Partition function of an Ising spin glass on a random cubic graph

Spins σ = ±1 on sites a to h have H = −ΣJσσ′ over 12 bonds.
J = 1: ab, ag, cd, cf, eg, fh
J = −1: bc, de, dh
J = 3: af
J = −3: bg, eh
Bound ln Z at kT = 3.

Bounds are rounded outwards (lower ones down, upper ones up), and the gaps between them come from the printed numbers.

As a trial state, keep only the tree af, bc, bg, cd, eg, eh, fh. Correlations multiply along it, with t₁ = tanh(1/3) = 0.3215 and t₃ = tanh(1) = 0.7616, so the other bonds' J⟨σσ⟩ are: ab via fheg, t₁²t₃³; ag via fhe, −t₁²t₃²; cf via bgeh, −t₁³t₃²; de via cbg, −t₁³t₃; dh via cbge, t₁³t₃². Gibbs–Bogoliubov adds (−t₁³t₃ − t₁²t₃² + t₁²t₃³)/T to 8 ln 2 + 3 ln cosh(1) + 4 ln cosh(1/3), so ln Z ≥ 7.051.

If a random tree contains each bond with probability ρ, then H is the mean of tree models with couplings J/ρ, and convexity bounds ln Z from above. With the two trees
ab, bg, cf, de, eg, eh, fh
af, ag, bc, bg, cd, dh, eh
equally likely, ln Z ≤ 8 ln 2 + (9/2) ln cosh(2/3) + (1/2) ln cosh(2) + 2 ln cosh(1) ≤ 8.009. Weighting all spanning trees by Π|J| makes ρ = |J| times the effective resistance: it runs from about 0.43 on ab to about 0.82 on af. The unrounded values give 8.002.

Any n sites can hold Σρ ≤ n − 1, and within that limit the best ρ evens out |J|/ρ. Taking the densest part each time, and then contracting it, gives af, with Σ|J| = 3 for one tree bond; then bg, with Σ|J| = 3 for one tree bond; then eh, with Σ|J| = 3 for one tree bond; then the rest, with Σ|J| = 9 for four tree bonds. So ln Z ≤ 8 ln 2 + 3 ln cosh(1) + 4 ln cosh(3/4) ≤ 7.880, whatever the signs.

Splitting Z by the relative signs of some spins merges them into one, which feels the sum of their fields. Each line bounds one branch's ln Z with its own best ρ, after any constant ΣJσσ′/T among the merged spins.
b = g: field 2a − c + e; −1 + 7 ln 2 + 2 ln cosh(1) + 4 ln cosh(3/4) ≤ 5.7527
b = −g: field −c − e; 1 + 7 ln 2 + 2 ln cosh(1) + ln cosh(2/3) + 3 ln cosh(5/9) ≤ 7.3681
b = g = d: field 2a − h; −1 + 6 ln 2 + 2 ln cosh(1) + 2 ln cosh(2/3) + ln cosh(1/3) ≤ 4.4960
b = g = −d: field 2a − 2c + 2e + h; −1 + 6 ln 2 + 5 ln cosh(1) ≤ 5.3278
b = −g = d: field −2e − h; 1 + 6 ln 2 + 3 ln cosh(1) + 2 ln cosh(1/3) ≤ 6.5694
b = −g = −d: field −2c + h; 1 + 6 ln 2 + 2 ln cosh(1) + ln cosh(2/3) + 2 ln cosh(1/2) ≤ 6.4742
b = g = d = e: field 2a − 4h; −1 + 5 ln 2 + ln cosh(4/3) + 2 ln cosh(1) + ln cosh(1/3) ≤ 4.096
b = g = d = −e: field 2a + 2h; −1 + 5 ln 2 + ln cosh(1) + 2 ln cosh(5/6) + ln cosh(1/3) ≤ 3.581
b = g = −d = e: field 2a − 2c − 2h; −1/3 + 5 ln 2 + ln cosh(1) + 3 ln cosh(8/9) ≤ 4.622
b = g = −d = −e: field 2a − 2c + 4h; −5/3 + 5 ln 2 + ln cosh(4/3) + 3 ln cosh(1) ≤ 3.808
b = −g = d = e: field −4h; 1/3 + 5 ln 2 + ln cosh(4/3) + ln cosh(1) + 2 ln cosh(1/3) ≤ 5.050
b = −g = d = −e: field 2h; 5/3 + 5 ln 2 + ln cosh(1) + ln cosh(2/3) + 2 ln cosh(1/3) ≤ 5.883
b = −g = −d = e: field −2c − 2h; 1 + 5 ln 2 + ln cosh(1) + 3 ln cosh(2/3) ≤ 5.522
b = −g = −d = −e: field −2c + 4h; 1 + 5 ln 2 + ln cosh(4/3) + ln cosh(1) + 2 ln cosh(2/3) ≤ 6.022
The table sums Z over these branches and those of further splits, giving each its own retuned tree for the lower bound. The spins are picked greedily for the upper bound, in an untimed search. Gaps are relative to ln Z − 8 ln 2, which by enumeration is 1.607.
spins merged | ln Z ≥ | ln Z ≤ | gap | time
bg | 7.067 | 7.550 | 30% | 0.07 s
bgd | 7.107 | 7.413 | 19% | 0.1 s
bgde | 7.125 | 7.259 | 8.3% | 0.2 s
bgdef | 7.151 | 7.152 | 0.062% | 0.03 s

Of two rings of 3 bonds, all are frustrated; of two rings of 4 bonds, all are frustrated. Enumeration gives the levels −12 (×8), −10 (×8), −8 (×10), −6 (×36), … and ln Z = 7.152. Bethe's choice ρ = 1 gives 7.338, which the bounds already show to be too high. At other temperatures, without branching, ln Z is bounded as follows.
T | tree ≥ | exact | reweighted ≤
12 | 5.65 | 5.67 | 5.71
6 | 5.95 | 6.00 | 6.19
3/2 | 10.25 | 10.45 | 12.95
3/4 | 17.71 | 18.15 | 24.71